Critical couplings of the cut and shifted Coulomb potential, from Birman–Schwinger traces

In the continuum in three dimensions, H = −∇² − g v(r) (ħ = 1, mass ½), with v(r) = 1/r − 1 for r < 1 and v = 0 beyond. Bound states with ℓ = 3 appear at couplings g₁ < g₂ < …. Bound the first two from the sums Tₙ = Σⱼ gⱼ⁻ⁿ, then repeat for ℓ = 4 and for ℓ = 5.

Bounds are rounded outwards (lower ones down, upper ones up). Percentages come from the printed numbers.

At zero energy the radial function is r³f, with f″ + 8f′/r = −g v f and f(0) = 1. It joins 1/r⁴ at r = 1 when the Jost function D(g) = f(1) + f′(1)/7 vanishes. In f = Σ(−g)ⁿfₙ, with f₀ = 1, the step from v fₙ to fₙ₊₁ turns r^p into r^(p+2)/((p + 2)(p + 9)). With D = Σ(−g)ⁿdₙ, so that dₙ₊₁ = ∫₀¹ r v fₙ dr/7:

v f₀ = 1/r − 1
f₁ = r/8 − r²/18
d₁ = 1/7 − 1/14 = 1/14 ≈ 0.07142857
v f₁ = 1/8 − 13r/72 + r²/18
f₂ = r²/144 − 13r³/2160 + r⁴/792
d₂ = 1/112 − 13/1512 + 1/504 = 1/432 ≈ 0.002314815
v f₂ = r/144 − 7r²/540 + 173r³/23760 − r⁴/792
f₃ = r³/4320 − 7r⁴/23760 + 173r⁵/1425600 − r⁶/61776
d₃ = 1/3024 − 1/2160 + 173/831600 − 1/33264 = 19/415800 ≈ 0.00004569505
d₄ = 3389/5448643200, d₅ = 1433/228843014400, d₆ ≈ 4.881380×10⁻¹¹

Decimals are shown rounded, and later steps use unrounded values. D is the determinant Π(1 − g/gⱼ) of a positive kernel, so T₁ = d₁, T₂ = d₁T₁ − 2d₂, and so on by Newton's identities:

T₂ = 1/196 − 1/216 = 5/10584 ≈ 0.0004724112
T₃ = 5/148176 − 1/6048 + 19/138600 = 149/27165600 ≈ 5.484878×10⁻⁶
T₄ = 149/380318400 − 5/4572288 + 19/5821200 − 3389/1362160800 ≈ 7.420558×10⁻⁸
T₅ ≈ 1.072609×10⁻⁹, T₆ ≈ 1.603786×10⁻¹¹

Positivity means Tₙ^(−1/n) < g₁ < Tₙ₋₁/Tₙ. By Bonferroni's inequalities, the first zero of D cut off at order n is a lower bound for odd n and an upper one for even n. A validated node count gives 63.777 < g₁ < 63.778, and brackets give each printed bound's relative error, from the middle of that interval.

n | Tₙ^(−1/n) | Tₙ₋₁/Tₙ | zero at order n
1 | 14.0 (78%) | none | 14.0 (78%)
2 | 46.0 (28%) | 151.2 (137%) | none
3 | 56.7 (11%) | 86.2 (35%) | 23.6 (63%)
4 | 60.5 (5.1%) | 74.0 (16%) | none
5 | 62.2 (2.5%) | 69.2 (8.5%) | 33.8 (47%)
6 | 62.97 (1.3%) | 66.9 (4.9%) | none

Four traces also define a 2×2 Ritz problem, (T₁ − gT₂)(T₃ − gT₄) = (T₂ − gT₃)², or g² − 544.9449g + 33913.15 = 0. Its roots G₁ ≈ 71.654 and G₂ ≈ 473.29 give g₁ ≤ 71.7, 1.3 times closer than T₃/T₄, and g₂ ≤ 474. Taking G₂⁻⁴ ≈ 1.99×10⁻¹¹ out of T₄ raises that trace's bound from 60.5885 to g₁ ≥ 60.5926, which removes 0.13% of its error. Taking G₁⁻⁴ ≈ 3.7935×10⁻⁸ out of T₄ gives g₂ ≥ 72.4, which is 27% below the node count's g₂ ≈ 99.393.

For ℓ = 4, the divisor is (p + 2)(p + 11) and D = f(1) + f′(1)/9:
v f₀ = 1/r − 1
f₁ = r/10 − r²/22
d₁ = 1/9 − 1/18 = 1/18 ≈ 0.05555556
v f₁ = 1/10 − 8r/55 + r²/22
f₂ = r²/220 − 2r³/495 + r⁴/1144
d₂ = 1/180 − 8/1485 + 1/792 = 17/11880 ≈ 0.001430976
v f₂ = r/220 − 17r²/1980 + 23r³/4680 − r⁴/1144
f₃ = r³/7920 − 17r⁴/102960 + 23r⁵/327600 − r⁶/102960
d₃ = 1/5940 − 17/71280 + 23/210600 − 1/61776 = 53/2316600 ≈ 0.00002287836
v f₃ = r²/7920 − r³/3432 + 53r⁴/225225 − 2r⁵/25025 + r⁶/102960
f₄ = r⁴/411840 − r⁵/240240 + 53r⁶/20270250 − r⁷/1401400 + r⁸/14002560
d₄ = 1/285120 − 1/154440 + 53/12162150 − 2/1576575 + 1/7413120 = 127/495331200 ≈ 2.563941×10⁻⁷
T₂ = 1/324 − 17/5940 = 1/4455 ≈ 0.0002244669
T₃ = 1/80190 − 17/213840 + 53/772200 = 67/41698800 ≈ 1.606761×10⁻⁶
T₄ = 67/750578400 − 17/52925400 + 53/41698800 − 127/123832800 = 2731/202280878800 ≈ 1.350103×10⁻⁸
Then g² − (40549080/46741)g + 86618.70 = 0, so 92.7 ≤ g₁ ≤ 115.2 and, from T₄, 106 ≤ g₂ ≤ 753.

For ℓ = 5, the divisor is (p + 2)(p + 13) and D = f(1) + f′(1)/11:
v f₀ = 1/r − 1
f₁ = r/12 − r²/26
d₁ = 1/11 − 1/22 = 1/22 ≈ 0.04545455
v f₁ = 1/12 − 19r/156 + r²/26
f₂ = r²/312 − 19r³/6552 + r⁴/1560
d₂ = 1/264 − 19/5148 + 1/1144 = 5/5148 ≈ 0.0009712510
v f₂ = r/312 − 5r²/819 + 29r³/8190 − r⁴/1560
f₃ = r³/13104 − r⁴/9828 + 29r⁵/655200 − r⁶/159120
d₃ = 1/10296 − 5/36036 + 29/450450 − 1/102960 = 47/3603600 ≈ 0.00001304251
d₄ = 3833/30875644800
T₂ = 1/484 − 5/2574 = 7/56628 ≈ 0.0001236138
T₃ = 7/1245816 − 5/113256 + 47/1201200 = 29/48448400 ≈ 5.985750×10⁻⁷
T₄ = 29/1065864800 − 35/291520944 + 47/79279200 − 3833/7718911200 ≈ 3.416846×10⁻⁹
Then g² − 1269.081g + 186144.3 = 0, so 130 ≤ g₁ ≤ 170 and, from T₄, 146 ≤ g₂ ≤ 1100.

In these two cases node counts give g₁ ≈ 99.869 and 143.92, and g₂ ≈ 143.61 and 195.76, so g₂/g₁ goes from 1.56 to 1.44 and 1.36. Bargmann's 1/T₁ now falls short of g₁ by 82% and 85%, and T₂^(−1/2) by 33% and 38%. These intervals don't order the second ℓ = 3 level and the first ℓ = 5 level, which the node count puts at g ≈ 99.393 and 143.92.